Temple's bound for an excited level of LiH₄⁶⁺ as a piece of the body-centred cubic lattice

Nuclei 1–5, of charges 1, 1, 1, 3, 1, are fixed at (0,0,1), (0,0,3), (1,1,0), (1,1,2) and (1,1,4), in units of 2.5/√3. An electron in ℝ³, at distances r₁, …, r₅ from them, has H = −½Δ − 1/r₁ − 1/r₂ − 1/r₃ − 3/r₄ − 1/r₅ in atomic units. We enclose the lowest level E that transforms like z under C₂v, about the centroid, from a trial function's mean ⟨H⟩ and variance σ².

Bounds are rounded outwards (lower ones down, upper ones up), and gaps come from the printed numbers. Each basis's ⟨H⟩ and Eckart's numerator are rounded up, and ρ and Eckart's denominator down.

The point group C₂v makes the sites within {1,2} and {3,5} equivalent. The distances, which the sums use unrounded, are
site | to 1 | to 2 | to 3 | to 4 | to 5 | others' charge/distance, summed
1 | 0 | 2.89 | 2.5 | 2.5 | 4.79 | 2.16
3 | 2.5 | 4.79 | 0 | 2.89 | 5.77 | 1.82
4 | 2.5 | 2.5 | 2.89 | 0 | 2.89 | 1.49

All trial functions below have E's symmetry. If ρ is at most the next level of that symmetry, then ⟨(H−E)(H−ρ)⟩ ≥ 0, so E ≥ ⟨H⟩ − σ²/(ρ − ⟨H⟩) once ⟨H⟩ < ρ. Birman–Schwinger with N Sturmian shells on each of the 5 sites and a bounded tail certifies these floors under the first three such levels:
N | lowest | second | third | time
2 | −4.52 | −4.49 | −4.03 | 50 ms
4 | −3.03 | −2.59 | −2.53 | 40 ms
6 | −2.86 | −2.31 | −2.16 | 70 ms
8 | −2.83 | −2.26 | −2.07 | 0.2 s
12 | −2.83 | −2.25 | −2.04 | 1.6 s
14 | −2.821 | −2.239 | −2.034 | 3.9 s
So take ρ = −2.24.

As a first trial function u, add up
4e^(−0.2rᵢ²) + 10e^(−rᵢ²) + 4e^(−6rᵢ²) for i = 1, and its negative for i = 2;
2e^(−0.2rᵢ²) + 4e^(−rᵢ²) + 2e^(−6rᵢ²) for i = 3, and its negative for i = 5.
With T = −½Δ and V = T − H, normalized u has ⟨T⟩ = 0.720, ⟨V⟩ = 3.201, ‖Tu‖² = 1.565, 2⟨Tu,Vu⟩ = 6.710 and ⟨V²⟩ = 11.772. So ⟨H⟩ is in [−2.481, −2.480] and σ² = ‖Hu‖² − ⟨H⟩² ≈ 1.565 − 6.710 + 11.772 − 6.154, from unrounded integrals, is at most 0.474, which gives E ≥ −2.481 − 0.474/0.24 ≥ −4.46.

Now give each site Gaussians with exponents 0.02×2.5ʲ, j = 0–32 for s, 0–16 for p, 0–7 for d and 2–5 for f, and keep their combinations of that symmetry; the interval integrals take 23 s. Temple uses the Ritz vector, and Lehmann's bound is Temple's maximized over the basis, which grows in j or in angular momentum, whichever gives the smaller σ². The split is the percentage of σ² within 0.08 of a site, from 0.08 to 0.8, and beyond 0.8 (uncertified).
basis | size | ⟨H⟩ | σ² ≤ | split | Temple | Lehmann | its gap/(−E)
s, j≤4 | 10 | −2.489 | 0.603 | 26/42/32 | −4.92 | −4.78 | 81%
sp, j≤4 | 35 | −2.784 | 0.328 | 22/60/18 | −3.39 | −3.28 | 18%
sp, j≤7 | 56 | −2.808 | 0.121 | 62/17/21 | −3.03 | −2.92 | 4.0%
sp, j≤11 | 84 | −2.8093 | 0.0471 | 34/13/53 | −2.893 | −2.858 | 1.7%
spd, j≤11 | 140 | −2.8178 | 0.0186 | 83/4/13 | −2.850 | −2.838 | 0.72%
spd, j≤16 | 175 | −2.81789 | 0.00488 | 35/15/50 | −2.8264 | −2.8244 | 0.23%
spdf, j≤16 | 215 | −2.81829 | 0.00177 | 89/3/8 | −2.8214 | −2.8206 | 0.082%
spdf, j≤21 | 225 | −2.818294 | 0.000386 | 48/13/39 | −2.81897 | −2.81882 | 0.019%
spdf, j≤26 | 235 | −2.818294 | 0.000241 | 16/20/64 | −2.81872 | −2.81859 | 0.011%
spdf, j≤32 | 247 | −2.818294 | 0.000228 | 11/22/67 | −2.81869 | −2.81856 | 0.0094%
In the last row Temple's bound is 0.000228/0.578 ≈ 0.00039 under ⟨H⟩, and beats the Sturmian floor −2.821.

Raising the top exponent from 46566 to 4.5×10⁶ divides σ² by 4.6 and lifts Temple's bound by 0.0024, while the unrounded ⟨H⟩ moves by 1×10⁻⁹. A missing cusp costs variance in proportion to (charge × ψ)² at the site. The best ψ has |ψ| = 0.26 at {1,2}, |ψ| = 0.17 at {3,5} and |ψ| < 0.0001 at {4}, which, counting every site, predicts shares of 70%, 30% and <1%; within 0.08 of the sites, the row spdf, j≤16 has 70%, 29% and <1%. In the row sp, j≤7, Lehmann's vector cuts Temple's error, measured from −2.818294, 2.1-fold although only 82% of it is the wanted state; 16% is the last row's second Ritz state, at −2.23.

Leaving out some of the 247 functions moves the two unrounded bounds as follows:
left out | ⟨H⟩ rises by | Lehmann falls by
j>11 | 1.2×10⁻⁶ | 0.013
exponents up to 0.05 | 7.5×10⁻⁷ | 6.1×10⁻⁶
p | 0.055 | 0.050
d | 0.0051 | 0.0076
f | 0.00040 | 0.0030
those on {1,2} | 0.024 | 0.013
those on {3,5} | 0.0099 | 0.012
those on {4} | 0.055 | 0.039

The second level's floor from N = 2, −4.49, is under E itself and can't serve as ρ. With ρ = −2.59 from N = 4, Temple's last gap would be 0.0010 in place of 0.00039. Lehmann's method with two levels under ρ = −2.04 gives E ≥ −2.81849. Its floor for the second level of this symmetry, with the second Ritz value, puts that level in [−2.23509, −2.23461], which is [0.58320, 0.58388] above E. By Eckart's inequality, at most (⟨H⟩ − E)/(ρ − E) ≤ 0.00020/0.578 ≤ 0.00035 of the last Ritz vector's squared norm lies outside the true state. Altogether −2.81849 ≤ E ≤ −2.818294.